A moment hierarchy for spins 1 on a pair of 8-rings joined through a linking site

All 17 sites have spin s = 1. H = Σ J Sᵢ·Sⱼ over 18 bonds:
J = 1 on the path 1–2–…–8, the path 9–10–…–16, 1–8, 1–17, 9–16, 9–17
It has 1.3×10⁸ states and 8 site symmetries. Enclose its ground-state energy E₀.

Bounds are rounded outwards (lower ones down, upper ones up). Gaps and percentages come from the printed bounds.

Luttinger–Tisza. As a matrix, J + diag(μ) ⪰ 0 for μ = 3 on {1,9} and 2 on {2…8,10…17}. Then H + ½Σ μSᵢ² is a sum of squares, and E₀ ≥ −½Σ μ s(s+1) = −½(2×3×2 + 15×2×2) ≥ −36.000. With s² instead, unentangled states have ⟨H⟩ ≥ −18.000.

Or split H into solvable pieces and their symmetry images, and add up the minima. S(A) sums the spins on the sites A:
  S₁·S(2,8,17) ≥ −1×(3 + 1) = −4; likewise S₉·S(10,16,17)
  S₃·S(2,4) ≥ −1×(2 + 1) = −3; likewise S₇·S(6,8), S₁₁·S(10,12) and S₁₅·S(14,16)
  S₅·S(4,6) ≥ −1×(2 + 1) = −3; likewise S₁₃·S(12,14)
So E₀ ≥ −2×4 − 4×3 − 2×3 = −26. Luttinger–Tisza's optimum would make S₁·S(2,8,17) ≈ −6.0, below its minimum.

Singlets on 1–17, 2–3, 4–5, 6–7, 9–16, 10–11, 12–13, 14–15 give E₀ ≤ −8×2 = −16.

Matrix-product states of spin 1 keeping 10, 30 and 100 multiplets (2 s) certify E₀ ≤ −24.414, −24.440 and −24.440. From below, minimize ⟨H⟩ over moments that obey ⟨O†O⟩ ≥ 0 for O in a growing span of operators, and two commutator conditions that any ground state meets. Quadratics are Sᵢ·Sⱼ, Sᵢ×Sⱼ and the symmetric traceless tensors SᵢᵃSⱼᵇ (also with i = j). Gaps are relative to the best trial energy, −24.440:
  the identity and the 17 spins, which is Luttinger–Tisza with the best μ (36 moments, <0.1 s): E₀ ≥ −36.000, gap 47%
  + quadratics on the 18 bonds (220 moments, <0.1 s): E₀ ≥ −25.335, gap 3.7%
  + quadratics on 39 pairs within distance 2 (556 moments, 0.2 s): E₀ ≥ −25.012, gap 2.3%
  + quadratics on all 136 pairs (1690 moments, 3 s): E₀ ≥ −24.761, gap 1.3%
  + ⟨[H, Sᵢ·Sⱼ×Sₖ]⟩ = 0 (1690 moments, 3 s): E₀ ≥ −24.731, gap 1.2%
  + ⟨[O†, [H, O]]⟩ ≥ 0 (1690 moments, 11 s): E₀ ≥ −24.652, gap 0.87%
  + Sᵢ(Sⱼ·Sₖ) and Sᵢ·Sⱼ×Sₖ on connected sites (2594 moments, 14 s): E₀ ≥ −24.515, gap 0.31%
So −1.4421 ≤ E₀/17 ≤ −1.4376. Entanglement gains at least −18 + 24.44 = 6.44, and the enclosure's width, 0.075, is 1.2% of that.

The quadratics gain 11.239 in reaching −24.761. That bound falls to −25.296 (5% of the gain lost) without Sᵢ·Sⱼ, falls to −28.762 (36% of the gain lost) without Sᵢ×Sⱼ and falls to −24.803 (under 1% of the gain lost) without the tensors.

Uncertified mean ⟨Sᵢ·Sⱼ⟩ in the last relaxation (trial state in brackets), for 33 of the 136 pairs:
  distance 1: −1.241 (−1.239) on 4 pairs like 1–2, −1.261 (−1.255) on 2 pairs like 1–17, −1.452 (−1.444) on 4 pairs like 2–3, −1.390 (−1.389) on 4 pairs like 3–4, −1.415 (−1.410) on 4 pairs like 4–5
  distance 2: 0.769 (0.775) on 4 pairs like 1–3, 0.668 (0.674) on 1–9
  distance 3: −0.653 (−0.667) on 4 pairs like 1–4
  distance 4: 0.611 (0.624) on 2 pairs like 1–5
  distance 5: −0.394 (−0.417) on 4 pairs like 1–12
The pieces' gap of 6.4% arises as the trial state's unrounded correlations give S₁·S(2,8,17) ≈ −3.73 against −4, S₃·S(2,4) ≈ −2.83 against −3 and S₅·S(4,6) ≈ −2.82 against −3.

With ⟨H⟩ at most the trial energy, quadratics and commutators certify that in any ground state ⟨Sᵢ·Sⱼ⟩, averaged over the 4 pairs like 1–2, is in [−1.322, −1.125], below the unentangled limit −1. Likewise 0.5 ≤ S(S+1) ≤ 4.1, so the total spin is 1. As no loop is frustrated, Lieb–Mattis agrees.